A strict-correlation bound on the ground state of three electrons hopping on 12 sites of a face-centred cubic lattice

A finite lattice model has three spin-½ electrons, at most two per site. With coordinates in units of 1/√2, the sites are A (2,0,0), B (1,0,1), C (2,1,1), D (2,3,1), E (0,0,2), F (1,1,2), G (2,2,2), H (3,3,2), J (2,1,3), K (3,2,3), L (4,3,3), M (2,0,4). The Coulomb pair energy 60/r is rounded to w = 60, 42, 35, 30, 27, 24, 23, 21, 20, 18, 17 at squared distances r² = 1, 2, 3, 4, 5, 6, 7, 8, 9, 11, 13. A pair on one site has w = 180. A trap 12r² around G gives the rounded site energies v = A 48, B 36, C 12, D 12, E 48, F 12, G 0, H 12, J 12, K 12, L 36, M 48. With n_i counting the particles on site i, the Hamiltonian is Ĥ = T + Σ v_i n_i + W, where W is the total repulsion and T hops with amplitude −t = −5 along the bonds AB, AC, BC, BE, BF, CF, CG, DG, DH, EF, FG, FJ, GH, GJ, GK, HK, HL, JK, JM, KL. E₀ is its lowest eigenvalue.

Bounds are rounded outwards (lower ones down, upper ones up). Gaps come from the printed numbers.

The pair energies are
    A   B   C   D   E   F   G   H   J   K   L   M
A 180  60  60  27  30  35  30  23  27  23  18  21
B     180  60  27  60  60  35  23  35  24  18  27
C         180  42  35  60  60  35  42  35  24  27
D             180  23  35  60  60  30  35  30  20
E                 180  60  30  20  35  23  17  30
F                     180  60  30  60  35  23  35
G                         180  60  60  60  35  30
H                             180  35  60  60  23
J                                 180  60  30  60
K                                     180  60  35
L                                         180  23
M                                             180

Upper bounds. Without hopping, the best configuration (list of occupied sites) is DFK, with repulsion 35 + 35 + 35 = 105 and site energy 36, so E₀ ≤ 141. A trial vector from diagonalizing 792 states of least |S_z| gives E₀ ≤ 119.24, with ⟨n⟩ = A 0.07, B 0.30, C 0.24, D 0.65, E 0.07, F 0.33, G 0.16, H 0.28, J 0.27, K 0.50, L 0.13, M 0.02 (rounding makes them total 3.02). Gaps are relative to the 21.76 that hopping gains.

Lower bounds. For any potential u, Ĥ = (T + Σ (v_i + u_i) n_i) + (W − Σ u_i n_i). The first part describes free fermions, and is at least the sum of its lowest filled levels, which are rounded down here. The second is classical, and is at least its minimum over the 352 configurations.
1. Take u = 0. The filled levels sum to −2·11.11 + 3.99 = −18.23. The classical minimum is 62, at ALM. So E₀ ≥ 43.77 (gap 347%).
2. Take u = −v, which leaves bare hopping. The filled levels sum to −2·19.61 − 13.23 = −52.45. The classical minimum is 105 + 36 = 141, at DFK. So E₀ ≥ 88.55 (gap 141%).
3. Take the mean field of the trial occupations, Σ_{j≠i} w_ij ⟨n_j⟩ + 90⟨n_i⟩, rounded and shifted: u = (11, 32, 53, 56, 12, 55, 78, 58, 51, 57, 21, 0). The filled levels sum to 2·45.50 + 48.53 = 139.53. The classical minimum is 105 − 168 = −63, at DFK. So E₀ ≥ 76.53 (gap 196%).
4. Maximize over u, which is Kohn–Sham theory with the strictly correlated functional, and round: u = (2, 9, 29, 21, 3, 30, 51, 30, 27, 28, 2, 0). The filled levels sum to 2·22.93 + 28.86 = 74.72. The classical minimum is 88 − 62 = 26, at AFH (tied with AHJ, BGL, CHJ, CHM, DFK, EGH and EGL). So E₀ ≥ 100.72 (gap 85%).

Before u is rounded, mixtures of the free ground states and of the classical minima share one density, A 0.05, B 0.21, C 0.31, D 0.38, E 0.05, F 0.42, G 0.27, H 0.39, J 0.30, K 0.38, L 0.24, M 0.01 (uncertified; rounding makes them total 3.01). The determinant of the filled levels is itself a trial state, with energy at most 148.9, which is worse than not hopping at all. The gap of 18.52 has two sources: the trial vector lies 8.86 above step 4's sum of levels and 9.66 above its classical minimum. Eight of the vector's likeliest configurations are
configuration | repulsion W | Σu | W − Σu above its minimum | probability
DFK | 35 + 35 + 35 = 105 | 79 | 0 | 0.150
BDK | 27 + 24 + 35 = 86 | 58 | 2 | 0.104
CDK | 42 + 35 + 35 = 112 | 78 | 8 | 0.074
CHJ | 35 + 42 + 35 = 112 | 86 | 0 | 0.040
BDJ | 27 + 35 + 30 = 92 | 57 | 9 | 0.038
CDJ | 42 + 42 + 30 = 114 | 77 | 11 | 0.035
DFL | 35 + 30 + 23 = 88 | 53 | 9 | 0.034
BHJ | 23 + 35 + 35 = 93 | 66 | 1 | 0.033

Changing the hopping, with u optimized anew and each gap relative to that hopping's gain:
t | E₀ ≥, with u = 0 | E₀ ≥, best u | E₀ ≤ | gap
1 | 71.5 | 136.95 | 140.05 | 326%
3 | 60.0 | 119.87 | 132.39 | 145%
5 | 43.7 | 100.72 | 119.24 | 85%
10 | −2.7 | 50.78 | 76.20 | 39%
30 | −205.8 | −155.61 | −121.55 | 13%
100 | −936.7 | −887.54 | −848.17 | 4.0%